Closing an energy window from both sides: 6 electrons in 6 orbitals of the molecule O=[Si]1C=CN1

The molecule C₂H₃NOSi (SMILES O=[Si]1C=CN1, with its heavy atoms numbered from the left). Bond lengths in Å: O–Si 1.50; Si–C3 1.89; C3–C4 1.35. We keep 6 electrons in 6 delocalized RHF/6-31G* orbitals, named by their main parts, and freeze the other 38. Filled in the mean field: 1 = σ(Si–C3), 2 = π(O–Si), 3 = π(C3–C4). Empty: 4 = π*(O–Si) − π*(C3–C4), 5 = π*(O–Si) + π*(C3–C4), 6 = σ*(Si–C3).

H = Σ h_pq E_pq + ½ Σ (pq|rs)(E_pq E_rs − δ_qr E_ps), where E_pq = a_p†a_q + b_p†b_q, and a and b annihilate up and down electrons. Our bounds are for this finite model, defined by these rounded integrals, with h_pq = h_qp, (pq|rs) = (qp|rs) = (rs|pq) and all others zero. Repulsion integrals under 10 were replaced by their mean field. All energies are in millihartree.
h11 = −2420, h22 = −1868, h33 = −1923, h44 = −1570, h55 = −1490, h66 = −1691, h16 = 133, h23 = −34, h24 = −8, h25 = −56, h34 = 100, h35 = −160, h45 = 10
(11|11) = 588, (11|22) = 239, (11|33) = 373, (11|44) = 314, (11|55) = 352, (11|66) = 494, (22|22) = 554, (22|33) = 216, (22|44) = 311, (22|55) = 228, (22|66) = 264, (33|33) = 415, (33|44) = 290, (33|55) = 374, (33|66) = 349, (44|44) = 324, (44|55) = 303, (44|66) = 312, (55|55) = 372, (55|66) = 345, (66|66) = 460
(13|13) = 24, (14|14) = 23, (15|15) = 13, (16|16) = 111, (23|23) = 55, (24|24) = 63, (25|25) = 25, (34|34) = 46, (35|35) = 85, (36|36) = 10, (45|45) = 88, (46|46) = 23, (56|56) = 21
(11|16) = −60, (11|23) = 48, (11|24) = −42, (11|34) = −36, (11|35) = 75, (11|45) = −15, (22|16) = 32, (22|23) = −111, (22|24) = 99, (22|25) = 55, (22|34) = −52, (22|35) = −14, (22|45) = 85, (33|16) = −69, (33|23) = 59, (33|25) = 10, (33|34) = 19, (33|35) = 34, (33|45) = −82, (44|16) = 21, (44|35) = −20, (55|16) = −47, (55|23) = 43, (55|34) = 23, (55|35) = 14, (55|45) = −64, (66|16) = −48, (66|23) = 31, (66|24) = −30, (66|34) = −30, (66|35) = 63
(12|13) = 10, (12|14) = −11, (12|56) = −10, (13|14) = −18, (13|15) = 11, (13|56) = −18, (14|46) = 18, (14|56) = 19, (15|36) = −10, (15|46) = 10, (16|23) = −29, (16|25) = −18, (16|35) = −45, (16|45) = 49, (23|24) = −39, (23|25) = −16, (23|34) = 19, (23|35) = 18, (23|45) = −48, (24|25) = 31, (24|35) = −22, (25|34) = −19, (25|35) = 16, (34|35) = −44, (34|45) = −43, (35|45) = 11, (46|56) = 12

We want a narrow window on the energy E of the lowest singlet. Is the lower bound or the trial state more at fault? The variational 2-RDM (two-electron reduced density matrix) lower bound, or bootstrap, is a semidefinite program. Its unknowns are the one- and two-body moments (expectation values), and it minimizes ⟨H⟩ under conditions that the true state meets. The moments that it finds, the minimizer, need not be those of any state. They can be taken real, and averaged over spin rotations and the changes of orbitals' signs that leave H unchanged. We start with the sum rules ⟨N⟩ = 6, ⟨E_pq N⟩ = 6⟨E_pq⟩ and ⟨S²⟩ = 0, and with ⟨O†O⟩ ≥ 0 for every O that removes two electrons (the P condition), adds two (Q) or moves one (G). At each step we try further conditions, going on to larger ones, up to a limit, if none gains much. We shortlist them by their results, and from that list keep the cheapest that gains at least half as much as the best. We then try some larger trial states, and take the smallest that would gain more than that condition did. As if full CI were out of reach, we allow at most 148 coefficients.

For orbital 1, say, α1 = a1†a1, β1 = b1†b1, α1′ = 1 − α1, n1 = E11, m1 = 2 − n1, S1 is its spin, and z1, s1 and d1 project on zero, single and double occupation. A configuration lists the number of electrons in each orbital. The upper bound comes from a cheap configuration-interaction (CI) trial state, here CI in the configurations 222000, 022002, 220020, 121011, 220110 and 202200, at −7741.501. Its main configurations, with their weights rounded down, are 222000 97.1%, 220020 0.93%, 220110 0.61%, 022002 0.58%, 202200 0.41%, 121011 0.30%. We start from the minimizer's likeliest configuration, and add others, now and later, in order of their gains in perturbation theory. Numbers are computed in floating point unless they are called proved. Proved bounds are rounded outwards. Unproved energies and gains can be off by 1 in their last digit, as we round them so that they add up. Working uses the printed numbers, an expectation value given without working uses the unrounded moments, and a 0 may be a small number rounded.

Step 1. P, Q and G give −7758.337, which leaves a gap of 16.836. We show a few of the moments, rounded, in units of 10⁻⁴. We mostly pick ones that differ a lot from the trial state's, or that a test below depends on.
moment | meaning | trial state | minimizer
m2 | holes in π(O–Si) | 83 | 293
n4 | electrons in orbital 4 | 144 | 436
z1 | σ(Si–C3) empty | 58 | 81
m1m2 | holes in σ(Si–C3) times holes in π(O–Si) | 0 | 326
S1·S6 | spin correlation of σ(Si–C3) and σ*(Si–C3) | −18 | −35
E21² | a pair from σ(Si–C3) to π(O–Si) | 0 | 44
E43² | a pair from π(C3–C4) to orbital 4 | 0 | −1449
Against the trial state, the minimizer changes the terms of H that move no electrons by +22.83. Among the others, it saves most on moving a pair from π(C3–C4) to orbital 4 (−6.67), then two electrons from π(O–Si) and π(C3–C4) to orbitals 4 and 5 (−4.82), then two electrons from π(O–Si) to orbitals 4 and 5 (−4.80).
With K = n4 + n5 + n6 electrons excited, ⟨K(K − 1)⟩/⟨K⟩ would be 1 for double excitations alone. It is 1.00 in the trial state and 2.35 in the minimizer, whose excitations come in larger bunches.

Erdahl's T1 condition is ⟨O†O + OO†⟩ ≥ 0 for any sum O of products of three annihilators. The three-body terms cancel. T2 is like T1, but for products of a creator followed by two annihilators. The negative eigenvalues of the whole T1 matrix, over spin orbitals, add up to −1776 in those units, with most weight on products of the orbitals 134 (7%), 145 (7%), 226 (6%) and 256 (6%). Those of T2 add up to −9874, led by 4†26 (4%), 2†14 (4%), 1†26 (3%) and 3†24 (2%).

To find the numbered tests, we scan thousands of simple inequalities at the minimizer, and pick a few that it breaks, favouring short ones with a large estimated gain.

(1) W = 2 S1·S6 + S1·S3 vanishes unless σ(Si–C3) has an unpaired electron. If only orbital 6 has one too, W ≥ −3/2, and if only 3 has, W ≥ −¾. If both have, W is ¾ in the quartet and −¾ ± ½√3 in the doublets. So, rounding down, W ≥ −(13/8) s1.
⟨(13/8) s1 + 2 S1·S6 + S1·S3⟩ = (13/8)(46) + 2(−35) + (−22) = −17.25, which is impossible. The trial state gives 1.4.

(2) This tests the amplitude for moving a pair from σ(Si–C3) to σ*(Si–C3) with the T2 operators u = b1†a2a6, v = b2†a1a6 and w = b6†a1a2, writing (u,v) for ⟨u†v + vu†⟩.
(u,u) = ⟨β1′α2α6 + β1α2′α6′⟩ = ⟨½ m2 − ¼ m1m2 + ¼ m1n6 − ¼ m2n6 + ⅓ S1·S2 + ⅓ S1·S6 + ⅓ S2·S6⟩ = ½(293) − ¼(326) + ¼(370) − ¼(323) + ⅓(1) + ⅓(−35) + ⅓(−1) ≈ 65
(v,v) = ⟨α1β2′α6 + α1′β2α6′⟩ = ⟨½ m1 − ¼ m1m2 − ¼ m1n6 + ¼ m2n6 + ⅓ S1·S2 + ⅓ S1·S6 + ⅓ S2·S6⟩ = ½(209) − ¼(326) − ¼(370) + ¼(323) + ⅓(1) + ⅓(−35) + ⅓(−1) ≈ −0.4, which is already impossible
(w,w) = ⟨α1α2β6′ + α1′α2′β6⟩ = ⟨1 − ½ m1 − ½ m2 − ½ n6 + ¼ m1m2 + ¼ m1n6 + ¼ m2n6 + ⅓ S1·S2 + ⅓ S1·S6 + ⅓ S2·S6⟩ = 10000 − ½(209) − ½(293) − ½(209) + ¼(326) + ¼(370) + ¼(323) + ⅓(1) + ⅓(−35) + ⅓(−1) ≈ 9888
(u,v) = ⟨−a2†b2†b1a1⟩ = ⟨−½ E21²⟩ = −½(44) = −22
(u,w) = ⟨a6†b6†b1a1⟩ = ⟨½ E61²⟩ = ½(−1639) = −819.5
(v,w) = ⟨−a6†b6†b2a2⟩ = ⟨−½ E62²⟩ = −½(280) = −140
For O = 10u + 10v + w, (O,O) = 100(65) + 100(−0.4) + 9888 + 200(−22) + 20(−819.5) + 20(−140) = −7242, which is impossible. The trial state gives 5115.

Braces limit O to some orbitals. Three sets in braces give the orbitals for each of O's three factors. We can ask that a few orbitals have a positive reduced density matrix, with only the electron numbers and spins that the other orbitals can complete. Its higher moments are new unknowns, shared with any other condition on those orbitals.
A condition's cost is its number of Lagrange multipliers: one for an equation or inequality, and r(r + 1)/2 for each spin block with r rows, which makes 2034 for P, Q and G. Its least eigenvalue is that of its matrix at the current minimizer, in the moments' units, with a row for each distinct product of operators. Its gain is the rise in the bound when we add it and solve again. A density matrix has a row for each allowed state. Higher moments are chosen to make the least eigenvalue as large as possible, even where kept conditions share them.
To search for good orbitals for a type of condition, we estimate the gains of many choices, solve with up to three of the most promising, and list the best. Other candidates may just take the orbitals of a numbered test. In all we solve with 12 conditions, and list 6.
condition | cost | least eigenvalue | gain
T1 on {1,4,6} | 37 | −12 | 0.295
T2 on {3,6} | 39 | −2.7 | 0.002
T2 on {3,4,5}†{6}{1,6} | 51 | −17 | 0.235
density matrix of {1,3,6} | 105 | −1.3 | 0.435
(2) for every choice of orbitals | 120 | – | 0.144
(1) for every choice of orbitals | 120 | – | 0.093
We keep T1 on {1,4,6}, and the gap falls to 16.541.

We can also lower the upper bound. The trial state has 7 coefficients, one for each spin-adapted configuration, and we try some with more.
trial state | coefficients | fall in energy
the same CI with 220200 and 211110 added | 10 | 6.161
the same CI with 220200, 211110, 202110 and 112011 added | 13 | 8.830
the same CI with 220200, 211110, 202110, 112011, 211020, 211200, 022200 and 221100 added | 17 | 9.934
multireference CISD (up to two electrons moved from 222000, 220020 or 220110) | 110 | 12.421
We move to the same CI with 220200 and 211110 added, at −7747.662, and the gap falls to 10.380.

Step 2.
moment | meaning | trial state | minimizer
z1 | σ(Si–C3) empty | 57 | 79
m1m2 | holes in σ(Si–C3) times holes in π(O–Si) | 0 | 334
m2n6 | holes in π(O–Si) times electrons in σ*(Si–C3) | 0 | 321
S1·S6 | spin correlation of σ(Si–C3) and σ*(Si–C3) | −18 | −38
E42E52 | electrons from π(O–Si) to orbital 4 and from π(O–Si) to orbital 5 | 0 | −756
⟨K(K − 1)⟩/⟨K⟩ is 2.30, against 1.00 in the trial state.

The negative eigenvalues of T1 add up to −1773, led by 145 (7%), 136 (7%), 226 (6%) and 245 (6%). Those of T2 add up to −9185, led by 2†14 (4%), 4†26 (4%), 1†26 (4%) and 3†24 (3%).

(3) The spin of σ*(Si–C3) can couple to σ(Si–C3) only while that holds one electron, and S1·S6 is −¾ in a singlet and ¼ in a triplet. So S1·S6 ≥ −¾ s1.
⟨¾ s1 + S1·S6⟩ = ¾(47) + (−38) = −2.75, which is impossible. The trial state gives 4.7. Mixing in 2.75/7.45 ≈ 37% of the trial state would repair it, so alone it can close at most that much of the gap.

(4) This tests the amplitude for moving two electrons from σ(Si–C3) and orbital 5 to π(C3–C4) and σ*(Si–C3) with the T2 operators u = b1†a1a6 and v = b3†a1a5.
(u,u) = ⟨α1β1′α6 + α1′β1α6′⟩ = ⟨½ m1 − z1 + ⅔ S1·S6⟩ = ½(205) − 79 + ⅔(−38) ≈ −1.8, which is already impossible
(v,v) = ⟨α1β3′α5 + α1′β3α5′⟩ = ⟨½ m1 − ¼ m1m3 − ¼ m1n5 + ¼ m3n5 + ⅓ S1·S3 + ⅓ S1·S5 + ⅓ S3·S5⟩ = ½(205) − ¼(155) − ¼(190) + ¼(764) + ⅓(−19) + ⅓(18) + ⅓(−27) ≈ 198
(u,v) = ⟨−a6†b3†b1a5⟩ = ⟨−⅓ E31E65 − ⅙ E61E35⟩ = −⅓(225) − ⅙(−217) ≈ −39
For O = 8u + v, (O,O) = 64(−1.8) + 198 + 16(−39) ≈ −541, which is impossible. The trial state gives 54.

T2′ extends T2 by letting each of its two squares add its own single annihilators, on any of the same orbitals, to O.
We solve with 15 conditions, and list 7.
condition | cost | least eigenvalue | gain
(3) alone | 1 | – | 0.025
(4) alone | 1 | – | 0.229
T2 on {1,6} | 39 | −1.8 | 0.025
density matrix of {1,3,6} | 105 | −1.4 | 0.244
T2′ on {1,2,4}†{1}{6} | 111 | −12 | 0.058
T1 on {2,3,4,5} | 220 | −38 | 0.689
T2 on {1,6}†{2,4}{2,3,4,5} | 355 | −84 | 0.613
We keep T1 on {2,3,4,5}, and the gap falls to 9.691.

trial state | coefficients | fall in energy
CI with a fixed number of electrons in each group of orbitals (2 in {1,6}, 2 in {2,4}, 2 in {3,5}) | 37 | −7.672
CISD (up to two electrons moved from 222000) | 55 | 5.287
multireference CISD (up to two electrons moved from 222000, 220020 or 220110) | 110 | 6.260
CI with at most two singly occupied orbitals | 110 | −0.337
We move to CISD (up to two electrons moved from 222000), at −7752.949, and the gap falls to 4.404.

Step 3.
moment | meaning | trial state | minimizer
z1 | σ(Si–C3) empty | 58 | 80
m1m2 | holes in σ(Si–C3) times holes in π(O–Si) | 5 | 318
m1n6 | holes in σ(Si–C3) times electrons in σ*(Si–C3) | 257 | 344
m2n6 | holes in π(O–Si) times electrons in σ*(Si–C3) | 6 | 321
E51E63 | electrons from σ(Si–C3) to orbital 5 and from π(C3–C4) to σ*(Si–C3) | −110 | 190
Against the trial state, the minimizer changes the terms of H that move no electrons by +8.22. Among the others, it saves most on moving two electrons from σ(Si–C3) and π(C3–C4) to orbital 5 and σ*(Si–C3) (−2.18), then a pair from σ(Si–C3) to σ*(Si–C3) (−2.13), then two electrons from π(C3–C4) to orbitals 4 and 5 (−1.09).
⟨K(K − 1)⟩/⟨K⟩ is 2.08, against 0.97 in the trial state.

The negative eigenvalues of T1 add up to −1286, led by 226 (9%), 145 (9%), 135 (7%) and 144 (7%). Those of T2 add up to −6786, led by 4†26 (6%), 2†14 (6%), 1†26 (5%) and 6†16 (3%).

(5) This tests the amplitude for moving two electrons from σ(Si–C3) and orbital 5 to π(C3–C4) and σ*(Si–C3) with the T2 operators u = b1†a1a6, v = b3†a1a5 and w = b4†a2a6.
(u,u) = ⟨α1β1′α6 + α1′β1α6′⟩ = ⟨½ m1 − z1 + ⅔ S1·S6⟩ = ½(197) − 80 + ⅔(−29) ≈ −0.8, which is already impossible
(v,v) = ⟨α1β3′α5 + α1′β3α5′⟩ = ⟨½ m1 − ¼ m1m3 − ¼ m1n5 + ¼ m3n5 + ⅓ S1·S3 + ⅓ S1·S5 + ⅓ S3·S5⟩ = ½(197) − ¼(149) − ¼(168) + ¼(742) + ⅓(−17) + ⅓(10) + ⅓(−22) ≈ 195
(w,w) = ⟨α2β4′α6 + α2′β4α6′⟩ = ⟨½ n6 + ¼ m2n4 − ¼ m2n6 − ¼ n4n6 + ⅓ S2·S4 + ⅓ S2·S6 + ⅓ S4·S6⟩ = ½(196) + ¼(458) − ¼(321) − ¼(307) + ⅓(−12) + ⅓(−4) + ⅓(−7) ≈ 48
(u,v) = ⟨−a6†b3†b1a5⟩ = ⟨−⅓ E31E65 − ⅙ E61E35⟩ = −⅓(216) − ⅙(−196) ≈ −39
(u,w) = ⟨−a1†b4†b1a2⟩ = ⟨⅙ E42m1 − ⅓ E41E12⟩ = ⅙(−16) − ⅓(10) = −6
(v,w) = 0
For O = 13u + 2v + w, (O,O) = 169(−0.8) + 4(195) + 48 + 52(−39) + 26(−6) + 4(0) ≈ −1491, which is impossible. The trial state gives 298.

(6) This tests the amplitude for moving two electrons from π(C3–C4) and orbital 5 to σ(Si–C3) and σ*(Si–C3) with the T2′ operators u = E36a1, v = a1E15 and w = n6a5.
(u,u) = ⟨m1 − ½ m1m3 − ½ m1n6 + ½ m3n6 − 2 S3·S6⟩ = 197 − ½(149) − ½(344) + ½(153) − 2(16) = −5, which is already impossible
(v,v) = ⟨m1 − z1 − 2 S1·S5⟩ = 197 − 80 − 2(10) = 97
(w,w) = ⟨n6 + 2 d6⟩ = 196 + 2(76) = 348
(u,v) = ⟨E63E15⟩ = 24
(u,w) = ⟨−½ E63E15⟩ = −½(24) = −12
(v,w) = ⟨½ m1n6⟩ = ½(344) = 172
For O = 3u − 2v + w, (O,O) = 9(−5) + 4(97) + 348 − 12(24) + 6(−12) − 4(172) = −357, which is impossible. The trial state gives 132.

We solve with 12 conditions, and list 8.
condition | cost | least eigenvalue | gain
(5) with any coefficients | 6 | −9.6 | 0.227
density matrix of {1,2,6} | 105 | −6.6 | 0.414
density matrices of {1,2,6} and {1,3,6} | 210 | −6.6 | 0.705
T1 on {1,3,5,6} | 220 | −13 | 0.352
T2′ on {2,4}†{6}{2,3,4} | 231 | −32 | 0.076
T2 on {1,6}†{2,4}{2,3,4,5} | 355 | −75 | 0.653
T2 on {1,3,4}†{1,2}{5,6} | 378 | −15 | 0.295
T2′ on {1,3,6}†{1,5}{5,6} | 480 | −13 | 0.374
We keep the density matrix of {1,2,6}, and the gap falls to 3.990.

trial state | coefficients | fall in energy
the same CI with 200220, 020022, 020112, 002202, 120201, 020202, 201120 and 101211 added | 64 | 0.981
multireference CISD (up to two electrons moved from 222000 or 220110) | 103 | 0.754
multireference CISD (up to two electrons moved from 222000, 220110 or 220020) | 110 | 0.973
CISDT (up to three electrons moved from 222000) | 120 | 0.288
We move to the same CI with 200220, 020022, 020112, 002202, 120201, 020202, 201120 and 101211 added, at −7753.930, and the gap falls to 3.009.

Step 4.
moment | meaning | trial state | minimizer
z1 | σ(Si–C3) empty | 62 | 77
m1n5 | holes in σ(Si–C3) times electrons in orbital 5 | 43 | 195
m2m3 | holes in π(O–Si) times holes in π(C3–C4) | 43 | 208
S1·S6 | spin correlation of σ(Si–C3) and σ*(Si–C3) | −22 | −30
E51E63 | electrons from σ(Si–C3) to orbital 5 and from π(C3–C4) to σ*(Si–C3) | −113 | 162
⟨K(K − 1)⟩/⟨K⟩ is 1.78, against 1.01 in the trial state.

The negative eigenvalues of T1 add up to −920, led by 135 (14%), 246 (12%), 346 (5%) and 156 (5%). Those of T2 add up to −4270, led by 6†35 (4%), 3†15 (4%), 1†24 (3%) and 5†36 (3%).

(7) This tests the amplitude for moving two electrons from σ(Si–C3) and orbital 5 to π(C3–C4) and σ*(Si–C3) with the T2 operators u = b1†a1a6, v = b3†a1a5 and w = b3†a3a6.
(u,u) = ⟨α1β1′α6 + α1′β1α6′⟩ = ⟨½ m1 − z1 + ⅔ S1·S6⟩ = ½(194) − 77 + ⅔(−30) = 0
(v,v) = ⟨α1β3′α5 + α1′β3α5′⟩ = ⟨½ m1 − ¼ m1m3 − ¼ m1n5 + ¼ m3n5 + ⅓ S1·S3 + ⅓ S1·S5 + ⅓ S3·S5⟩ = ½(194) − ¼(157) − ¼(195) + ¼(734) + ⅓(−21) + ⅓(19) + ⅓(−24) ≈ 184
(w,w) = ⟨α3β3′α6 + α3′β3α6′⟩ = ⟨½ m3 − z3 + ⅔ S3·S6⟩ = ½(588) − 260 + ⅔(19) ≈ 47
(u,v) = ⟨−a6†b3†b1a5⟩ = ⟨−⅓ E31E65 − ⅙ E61E35⟩ = −⅓(210) − ⅙(−196) ≈ −37
(u,w) = ⟨−a1†b3†b1a3⟩ = ⟨⅔ S1·S3⟩ = ⅔(−21) = −14
(v,w) = ⟨a3†a6†a5a1⟩ = ⟨⅙ E31E65 − ⅙ E61E35⟩ = ⅙(210) − ⅙(−196) ≈ 68
For O = 9u + v + w, (O,O) = 81(0) + 184 + 47 + 18(−37) + 18(−14) + 2(68) = −551, which is impossible. The trial state gives 65.

We solve with 11 conditions, and list 6.
condition | cost | least eigenvalue | gain
density matrices of {1,3,6} and {2,3,6} | 210 | −1.5 | 0.318
density matrices of {1,2,6} and {1,3,6} | 210 | −1.2 | 0.291
T2 on {1,3,6} | 423 | −16 | 0.191
density matrix of {1,3,5,6} | 860 | −0.94 | 1.009
T1 on {1,3,4,5,6} | 875 | −24 | 0.944
T2′ on {1,5,6}†{1,6}{3,5,6} | 981 | −24 | 0.621
We keep the density matrix of {1,3,5,6}, and the gap falls to 2.000.

trial state | coefficients | fall in energy
the same CI with 210210, 210120 and 011112 added | 68 | 0.148
the same CI with 210210, 210120, 011112, 021102, 002112, 011022, 111111 and 111201 added | 78 | 0.278
The condition gained more, so the trial state stays.

Step 5.
moment | meaning | trial state | minimizer
m2m3 | holes in π(O–Si) times holes in π(C3–C4) | 43 | 207
m2n6 | holes in π(O–Si) times electrons in σ*(Si–C3) | 7 | 124
n4n6 | electrons in orbital 4 times electrons in σ*(Si–C3) | 5 | 128
E42E52 | electrons from π(O–Si) to orbital 4 and from π(O–Si) to orbital 5 | −665 | −774
E61E53 | electrons from σ(Si–C3) to σ*(Si–C3) and from π(C3–C4) to orbital 5 | 998 | 1144
Against the trial state, the minimizer changes the terms of H that move no electrons by +3.65. Among the others, it saves most on moving two electrons from σ(Si–C3) and π(C3–C4) to orbital 5 and σ*(Si–C3) (−1.34), then two electrons from π(O–Si) to orbitals 4 and 5 (−0.68), then two electrons from σ(Si–C3) and π(O–Si) to orbital 5 and σ*(Si–C3) (−0.61).
⟨K(K − 1)⟩/⟨K⟩ is 1.63, against 1.01 in the trial state.

The negative eigenvalues of T1 add up to −529, led by 246 (14%), 135 (13%), 256 (7%) and 126 (7%). Those of T2 add up to −2340, led by 1†24 (4%), 6†35 (3%), 4†16 (3%) and 6†16 (3%).

Doublet or quartet limits O to that spin.
We solve with 17 conditions, and list 9.
condition | cost | least eigenvalue | gain
density matrices of {1,4,6}, {2,3,6}, {2,4,5} and {3,4,5} | 420 | −1.5 | 0.201
T2 on {2,4,5} | 423 | −3.2 | 0.032
density matrix of {2,3,4,5} | 860 | −1.2 | 0.594
T1 on {1,2,3,4,5} | 875 | −14 | 0.203
T1 on {1,3,4,5,6} | 875 | −9.8 | 0.155
T2 on {1,4,5,6}†{2,4}{2,3,5} | 1200 | −15 | 0.153
all of T1 | 2695 | −25 | 0.938
quartet T2 on {1,2,3,4,6}†{1,3,4,5,6}{2,3,4,5,6} | 2850 | −21 | 0.811
T2 on {1,4,6}†{1,2,3}{2,4,5,6} | 2976 | −19 | 0.342
We keep the density matrix of {2,3,4,5}, and the gap falls to 1.406.

trial state | coefficients | fall in energy
the same CI with 210210, 210120 and 011112 added | 68 | 0.148
the same CI with 210210, 210120, 011112, 021102, 002112, 011022, 111111 and 111201 added | 78 | 0.278
The condition gained more, so the trial state stays.

Step 6.
moment | meaning | trial state | minimizer
m1n6 | holes in σ(Si–C3) times electrons in σ*(Si–C3) | 273 | 306
m2n6 | holes in π(O–Si) times electrons in σ*(Si–C3) | 7 | 105
n4n6 | electrons in orbital 4 times electrons in σ*(Si–C3) | 5 | 104
n5n6 | electrons in orbital 5 times electrons in σ*(Si–C3) | 41 | 77
E61E53 | electrons from σ(Si–C3) to σ*(Si–C3) and from π(C3–C4) to orbital 5 | 998 | 1111
⟨K(K − 1)⟩/⟨K⟩ is 1.30, against 1.01 in the trial state.

The negative eigenvalues of T1 add up to −439, led by 246 (16%), 135 (15%), 136 (7%) and 256 (7%). Those of T2 add up to −1473, led by 1†24 (6%), 6†35 (5%), 6†16 (4%) and 4†16 (4%).

(8) This tests the amplitude for moving two electrons from σ(Si–C3) and σ*(Si–C3) to orbitals 4 and 5 with the T2 operators u = b5†a1a6, v = b6†a3a6 and w = b6†a4a6.
(u,u) = ⟨α1β5′α6 + α1′β5α6′⟩ = ⟨½ n6 + ¼ m1n5 − ¼ m1n6 − ¼ n5n6 + ⅓ S1·S5 + ⅓ S1·S6 + ⅓ S5·S6⟩ = ½(177) + ¼(83) − ¼(306) − ¼(77) + ⅓(8) + ⅓(−27) + ⅓(−15) ≈ 2.2
(v,v) = ⟨α3α6β6′ + α3′α6′β6⟩ = ⟨½ n6 − d6 + ⅔ S3·S6⟩ = ½(177) − 66 + ⅔(9) = 28.5
(w,w) = ⟨α4α6β6′ + α4′α6′β6⟩ = ⟨½ n6 − d6 + ⅔ S4·S6⟩ = ½(177) − 66 + ⅔(−3) = 20.5
(u,v) = ⟨−a1†b6†b5a3⟩ = ⟨−⅓ E13E65 − ⅙ E63E15⟩ = −⅓(16) − ⅙(2) ≈ −5.7
(u,w) = ⟨−a4†b5†b6a1⟩ = ⟨−⅓ E41E56 − ⅙ E51E46⟩ = −⅓(−20) − ⅙(−1) ≈ 6.8
(v,w) = ⟨a4†a3α6 − a4†a3β6⟩ = ⟨−⅙ E43n6 − ⅓ E63E46⟩ = −⅙(29) − ⅓(−34) = 6.5
For O = 3u + v − w, (O,O) = 9(2.2) + 28.5 + 20.5 + 6(−5.7) − 6(6.8) − 2(6.5) = −19.2, which is impossible. The trial state gives 26.3. So alone it can close at most 19.2/45.5 ≈ 42% of the gap.

We solve with 12 conditions, and list 7.
condition | cost | least eigenvalue | gain
(8) alone | 1 | – | 0.016
T2 on {5,6}†{6}{1,3,4} | 99 | −1.9 | 0.020
density matrix of {1,4,5,6} | 860 | −0.33 | 0.347
T2 on {1,3,4,6} | 2380 | −11 | 0.060
all of T1 | 2695 | −22 | 0.558
T2 on {1,3,4,5,6}†{1,6}{1,3,4,5,6} | 3870 | −16 | 0.244
T2′ on {1,4,6}†{1,2,3}{2,4,5,6} | 3882 | −20 | 0.247
We keep the density matrix of {1,4,5,6}, and the gap falls to 1.059.

trial state | coefficients | fall in energy
the same CI with 210210, 210120 and 011112 added | 68 | 0.148
the same CI with 210210, 210120, 011112, 021102, 002112, 011022, 111111 and 111201 added | 78 | 0.278
The condition gained more, so the trial state stays.

We stop here, at our limit of six steps.

These six additions cost 2942. Leaving out each addition in turn would lose 0.000, 0.000, 0.000, 0.508, 0.745 and 0.347. So T1 on {2,3,4,5}, for one, could now be dropped. For comparison, with the last trial state, P, Q and G would leave 1.124 with all of T1 at a cost of 2695, or 0.437 with all of T2′ at a cost of 30201.

For the conditions that we kept, the Lagrange multipliers write H as a constant plus terms with nonnegative expectation values (a sum-of-squares certificate, too long to print). Rounding them and the trial state, checking in exact arithmetic and rounding the result outwards proves −7754.990 ≤ E ≤ −7753.929.
Evaluating the certificate in the trial state shows where the remaining gap is, rounded so as to add up: 0.035 in P, 0.076 in Q, 0.597 in G, 0.055 in the density matrix of {1,3,5,6}, 0.197 in the density matrix of {2,3,4,5} and 0.099 in the density matrix of {1,4,5,6}. The other conditions have under 0.001 each. Full CI, which is affordable here, gives −7754.303, so 0.373 of the gap is the trial state's own error.